Three-index conditions on a few orbitals: SnF₂, (14e, 10o)

The model geometry is C2v, with these bond lengths in Å: each Sn–F 1.95. Angle: F1–Sn–F2 96°. H is the Coulomb Hamiltonian of 14 electrons in the 10 natural orbitals of a ¹A₁ CASSCF/def2-SVP (core potential on Sn) solution, with 13 inner orbitals (6 a₁, 1 a₂, 2 b₁, 4 b₂) kept full. This finite model is defined by its integrals in double precision, and its lower bounds say nothing about the continuum.

Orbitals (C2v labels; main atomic weights; outer means beyond the valence shells):
1 (a₁): on Sn; Sn 5s 71%, F 2p 17%
2 (a₁): nonbonding; F 2p 83%, Sn 5s 15%
3 (b₂): nonbonding; F 2p 97%
4 (b₁): π(Sn–F); F 2p 92%
5 (a₂): nonbonding π; F 2p 100%
6 (a₁): σ(Sn–F); F 2p 78%, Sn 5p 16%
7 (b₂): σ(Sn–F); F 2p 86%, Sn 5p 8%
8 (a₁): σ*(Sn–F); Sn 5p 45%, F 2p 11%, non-valence 31%
9 (b₂), 10 (b₁): partly outer

The determinant Φ with occupations |2222222000⟩ lies at −412.1277 hartree. E is H's lowest singlet eigenvalue, in millihartree (mEh) from there, and −E will be called the correlation energy. On which orbitals must T1 and T2′ be imposed to mend the DQG lower bound?

Energy bounds are rounded outwards (lower ones down, upper ones up). The gaps and percentages that follow come from the printed numbers.

⟨H⟩ is linear in the one- and two-electron density matrices (the moments), so its minimum under conditions that every state obeys is a lower bound, here certified in interval arithmetic. The minimizing moments are called the optimum. With annihilators a, occupations n = a†a and their total N, ⟨B†B⟩ ≥ 0 for any linear combination B of monomials aa (D), a†a† (Q) or a†a (G). For aaa (T1) or a†aa (T2), the three-electron terms cancel in ⟨B†B + BB†⟩ ≥ 0. T2′ is ⟨B†B + CC†⟩ ≥ 0, where C is of type a†aa and B adds single annihilators to it. The moments are spin-invariant, and obey the sum rules ⟨X(N − 14)⟩ = ⟨XS_z⟩ = 0 for X = 1 or a†a.

Full CI (1,294 ¹A₁ functions) gives a state Ψ with the leading weights |2222222000⟩ 0.966, |2222211110⟩ 0.0065, |2222121101⟩ 0.0040, |2221212101⟩ 0.0029, |2222112011⟩ 0.0028, |2222220200⟩ 0.0024 and occupations 1.999, 1.998, 1.998, 1.991, 1.989, 1.979, 1.977, 0.027, 0.022, 0.020. Ψ proves E ≤ −79.3568 and is numerically exact, so a lower bound's gap to that is its own slack. DQG gives E ≥ −83.25 in 1.4 s, a gap of 3.8932 mEh, or 4.9% of the correlation energy.

Restricted to k orbitals, T1 and T2′ are matrices with one row for each operator, or k(2k² − k + 1) spin-adapted rows. The DQG optimum, with (uncertified) occupations 1.998, 1.997, 1.997, 1.990, 1.987, 1.978, 1.976, 0.031, 0.022, 0.022, violates them by over 10⁻⁵ on 1 of the 45 pairs, 22 of the 120 triples and 104 of the 210 quadruples of orbitals. An eigenvalue is the least value of a condition's mean square over B with coefficients of norm 1. Each line below adds the conditions on one of the most violated sets to DQG, or on all sets of a size at once, as separate matrices.
orbitals | rows | lowest eigenvalue | E ≥ | DQG gap closed
{1,4} | 14 | −0.00009 | −83.25 | 0%
{6,7,10} | 48 | −0.00038 | −83.25 | 0%
{4,5,10} | 48 | −0.00031 | −83.24 | 0.3%
{1,6,8} | 48 | −0.00020 | −83.24 | 0.3%
{5,6,7,10} | 116 | −0.00082 | −83.24 | 0.3%
{1,6,7,10} | 116 | −0.00072 | −83.24 | 0.3%
{4,5,7,10} | 116 | −0.00068 | −83.22 | 0.8%
{3,6,7,10} | 116 | −0.00066 | −83.24 | 0.3%
all pairs | 630 | – | −83.25 | 0%
all triples | 5760 | – | −83.20 | 1.3%

Now grow the best of those quadruples, 4 [π(Sn–F)], 5 [nonbonding π], 7 [σ(Sn–F)] and 10 [partly outer], by adding each time the orbital that exposes the lowest eigenvalue. The DQG optimum violates T2′ on the set. Take B₁ = a†₄↓a₅↑a₄↑ and B₂ = a†₁₀↓a₁₀↑a₅↑ (braces are anticommutators).
rounded mean of | Ψ | DQG
{B₁†, B₁} = n₄↑(1−n₄↓)n₅↑ + (1−n₄↑)n₄↓(1−n₅↑) = n₄↓ − n₄↑n₄↓ + n₄↑n₅↑ − n₄↓n₅↑ | 0.00300 | 0.00269
{B₂†, B₂} = n₅↑n₁₀↑(1−n₁₀↓) + (1−n₅↑)(1−n₁₀↑)n₁₀↓ | 0.00313 | 0.00134
{B₁†, B₂} = −[n₅↑ + (1−n₅↑)]a†₄↑a†₁₀↓a₁₀↑a₄↓ = −a†₄↑a†₁₀↓a₁₀↑a₄↓ | 0.00283 | 0.00215
In the last column the cross term's size exceeds the Cauchy–Schwarz limit √(0.00269×0.00134) = 0.00190. For B = 2B₁ − 3B₂, ⟨B†B + BB†⟩ = 4×0.00269 + 9×0.00134 − 12×0.00215 = −0.00298, against 0.00621 in Ψ. With 116 rows on {4,5,7,10} (1.3 s), E ≥ −83.22: 0.8% of the DQG gap is closed.

Adding orbital 1, 2, 3, 6, 8 or 9 would expose an eigenvalue of −0.00020, −0.00030, −0.00021, −0.00066, −0.00031 or −0.00028, so 6 [σ(Sn–F)] is next. The previous optimum violates T2′ on the enlarged set. Take B₁ = a†₇↓a₁₀↓a₅↑, B₂ = a†₆↓a₁₀↓a₄↑, B₃ = a†₆↑a₁₀↑a₄↑ and B₄ = a†₇↑a₁₀↑a₅↑, with {B₁†, B₃} = {B₂†, B₄} = 0.
rounded mean of | Ψ | optimum
{B₁†, B₁} = n₅↑(1−n₇↓)n₁₀↓ + (1−n₅↑)n₇↓(1−n₁₀↓) = n₇↓ − n₅↑n₇↓ + n₅↑n₁₀↓ − n₇↓n₁₀↓ | 0.004112 | 0.003043
{B₂†, B₂} = n₄↑(1−n₆↓)n₁₀↓ + (1−n₄↑)n₆↓(1−n₁₀↓) | 0.003438 | 0.002434
{B₃†, B₃} = n₄↑(1−n₆↑)n₁₀↑ + (1−n₄↑)n₆↑(1−n₁₀↑) | 0.000949 | 0.000814
{B₄†, B₄} = n₅↑(1−n₇↑)n₁₀↑ + (1−n₅↑)n₇↑(1−n₁₀↑) | 0.000803 | 0.000610
{B₁†, B₂} = −[n₁₀↓ + (1−n₁₀↓)]a†₅↑a†₆↓a₇↓a₄↑ = −a†₅↑a†₆↓a₇↓a₄↑ | −0.000861 | −0.000644
{B₁†, B₄} = −[n₅↑ + (1−n₅↑)]a†₇↑a†₁₀↓a₁₀↑a₇↓ = −a†₇↑a†₁₀↓a₁₀↑a₇↓ | −0.000566 | −0.000954
{B₂†, B₃} = −[n₄↑ + (1−n₄↑)]a†₆↑a†₁₀↓a₁₀↑a₆↓ = −a†₆↑a†₁₀↓a₁₀↑a₆↓ | −0.000521 | −0.000999
{B₃†, B₄} = −[n₁₀↑ + (1−n₁₀↑)]a†₄↑a†₇↑a₆↑a₅↑ = −a†₄↑a†₇↑a₆↑a₅↑ | −0.000557 | −0.000337
For B = B₁ + B₂ + 2B₃ + 2B₄, the last column gives ⟨B†B + BB†⟩ = 0.003043 + 0.002434 + 4×0.000814 + 4×0.000610 − 2×0.000644 − 4×0.000954 − 4×0.000999 − 8×0.000337 = −0.000623, against 0.004032 in Ψ. With 230 rows on {4,5,6,7,10} (1.8 s), E ≥ −83.18: 1.8% of the DQG gap is closed.

Adding orbital 1, 2, 3, 8 or 9 would expose an eigenvalue of −0.00023, −0.00026, −0.00022, −0.00044 or −0.0010, so 9 [partly outer] is next. The previous optimum violates T2′ on the enlarged set. Take B₁ = a†₁₀↓a₉↑a₄↑, B₂ = a†₅↓a₆↑a₄↑, B₃ = a†₄↓a₆↑a₅↑ and B₄ = a†₄↓a₇↑a₄↑, with {B₁†, B₃} = 0.
rounded mean of | Ψ | optimum
{B₁†, B₁} = n₄↑n₉↑(1−n₁₀↓) + (1−n₄↑)(1−n₉↑)n₁₀↓ = n₁₀↓ + n₄↑n₉↑ − n₄↑n₁₀↓ − n₉↑n₁₀↓ | 0.009563 | 0.009440
{B₂†, B₂} = n₄↑(1−n₅↓)n₆↑ + (1−n₄↑)n₅↓(1−n₆↑) | 0.005060 | 0.005038
{B₃†, B₃} = (1−n₄↓)n₅↑n₆↑ + n₄↓(1−n₅↑)(1−n₆↑) | 0.003896 | 0.004051
{B₄†, B₄} = n₄↑(1−n₄↓)n₇↑ + (1−n₄↑)n₄↓(1−n₇↑) | 0.002824 | 0.001862
{B₁†, B₂} = [n₄↑ + (1−n₄↑)]a†₅↓a†₉↑a₁₀↓a₆↑ = a†₅↓a†₉↑a₁₀↓a₆↑ | 0.003353 | 0.003566
{B₁†, B₄} = [n₄↑ + (1−n₄↑)]a†₄↓a†₉↑a₁₀↓a₇↑ = a†₄↓a†₉↑a₁₀↓a₇↑ | 0.002622 | 0.002881
{B₂†, B₃} = −[n₆↑ + (1−n₆↑)]a†₄↑a†₄↓a₅↓a₅↑ = −a†₄↑a†₄↓a₅↓a₅↑ | −0.001331 | −0.001901
{B₂†, B₄} = −[n₄↑ + (1−n₄↑)]a†₄↓a†₆↑a₇↑a₅↓ = −a†₄↓a†₆↑a₇↑a₅↓ | −0.001076 | −0.000815
{B₃†, B₄} = [(1−n₄↓) + n₄↓]a†₅↑a†₆↑a₇↑a₄↑ = a†₅↑a†₆↑a₇↑a₄↑ | 0.000557 | 0.000273
For B = 3B₁ − 3B₂ − B₃ − 5B₄, the last column gives ⟨B†B + BB†⟩ = 9×0.009440 + 9×0.005038 + 0.004051 + 25×0.001862 − 18×0.003566 − 30×0.002881 − 6×0.001901 − 30×0.000815 + 10×0.000273 = −0.002841, against 0.032393 in Ψ. With 402 rows on {4,5,6,7,9,10} (2.0 s), E ≥ −83.08: 4.4% of the DQG gap is closed.

Adding orbital 1, 2, 3 or 8 would expose an eigenvalue of −0.00037, −0.00044, −0.00056 or −0.0013, so 8 [σ*(Sn–F)] is next. The previous optimum violates T2′ on the enlarged set. Take B₁ = a†₄↓a₁₀↑a₆↑, B₂ = a†₄↓a₉↑a₅↑, B₃ = a†₁₀↓a₁₀↑a₈↑ and B₄ = a†₅↓a₈↑a₅↑, with {B₁†, B₄} = {B₂†, B₃} = 0.
rounded mean of | Ψ | optimum
{B₁†, B₁} = (1−n₄↓)n₆↑n₁₀↑ + n₄↓(1−n₆↑)(1−n₁₀↑) = n₄↓ − n₄↓n₆↑ − n₄↓n₁₀↑ + n₆↑n₁₀↑ | 0.00942 | 0.01116
{B₂†, B₂} = (1−n₄↓)n₅↑n₉↑ + n₄↓(1−n₅↑)(1−n₉↑) | 0.00549 | 0.00580
{B₃†, B₃} = n₈↑n₁₀↑(1−n₁₀↓) + (1−n₈↑)(1−n₁₀↑)n₁₀↓ | 0.00606 | 0.00430
{B₄†, B₄} = n₅↑(1−n₅↓)n₈↑ + (1−n₅↑)n₅↓(1−n₈↑) | 0.00431 | 0.00397
{B₁†, B₂} = [(1−n₄↓) + n₄↓]a†₆↑a†₁₀↑a₉↑a₅↑ = a†₆↑a†₁₀↑a₉↑a₅↑ | 0.00396 | 0.00425
{B₁†, B₃} = [n₁₀↑ + (1−n₁₀↑)]a†₆↑a†₁₀↓a₈↑a₄↓ = a†₆↑a†₁₀↓a₈↑a₄↓ | 0.00296 | 0.00311
{B₂†, B₄} = −[n₅↑ + (1−n₅↑)]a†₅↓a†₉↑a₈↑a₄↓ = −a†₅↓a†₉↑a₈↑a₄↓ | 0.00094 | 0.00121
{B₃†, B₄} = −[n₈↑ + (1−n₈↑)]a†₅↓a†₁₀↑a₁₀↓a₅↑ = −a†₅↓a†₁₀↑a₁₀↓a₅↑ | 0.00370 | 0.00312
For B = B₁ − B₂ − 2B₃ + 2B₄, the last column gives ⟨B†B + BB†⟩ = 0.01116 + 0.00580 + 4×0.00430 + 4×0.00397 − 2×0.00425 − 4×0.00311 − 4×0.00121 − 8×0.00312 = −0.00070, against 0.00327 in Ψ. With 644 rows on {4,5,6,7,8,9,10} (2.7 s), E ≥ −82.42: 21% of the DQG gap is closed.

Adding orbital 1, 2 or 3 would expose an eigenvalue of −0.00063, −0.00060 or −0.00056, so 1 [on Sn] is next. The previous optimum violates T2′ on the enlarged set. For B = a†₁↓a₁₀↑a₁↑, {B†, B} = n₁↑(1−n₁↓)n₁₀↑ + (1−n₁↑)n₁↓(1−n₁₀↑) = n₁↓ − n₁↑n₁↓ + n₁↑n₁₀↑ − n₁↓n₁₀↑ has the mean 0.00012 in Ψ, but −0.00010 in that optimum. With 968 rows on {1,4,5,6,7,8,9,10} (5.3 s), E ≥ −82.01: 32% of the DQG gap is closed.

Adding orbital 2 or 3 would expose an eigenvalue of −0.00091 or −0.00071, so 2 [nonbonding] is next. With 1,386 rows on {1,2,4,5,6,7,8,9,10} (13 s), E ≥ −81.168: 53% of the DQG gap is closed.

Orbital 3 [nonbonding] comes last. With 1,910 rows on {1,2,3,4,5,6,7,8,9,10} (23 s), E ≥ −79.5037: 96% of the DQG gap is closed, and 0.1469 mEh (0.19% of the correlation energy) is left.

So 9 of the 10 orbitals, with 73% of the rows, bring 56% of what all 10 gain.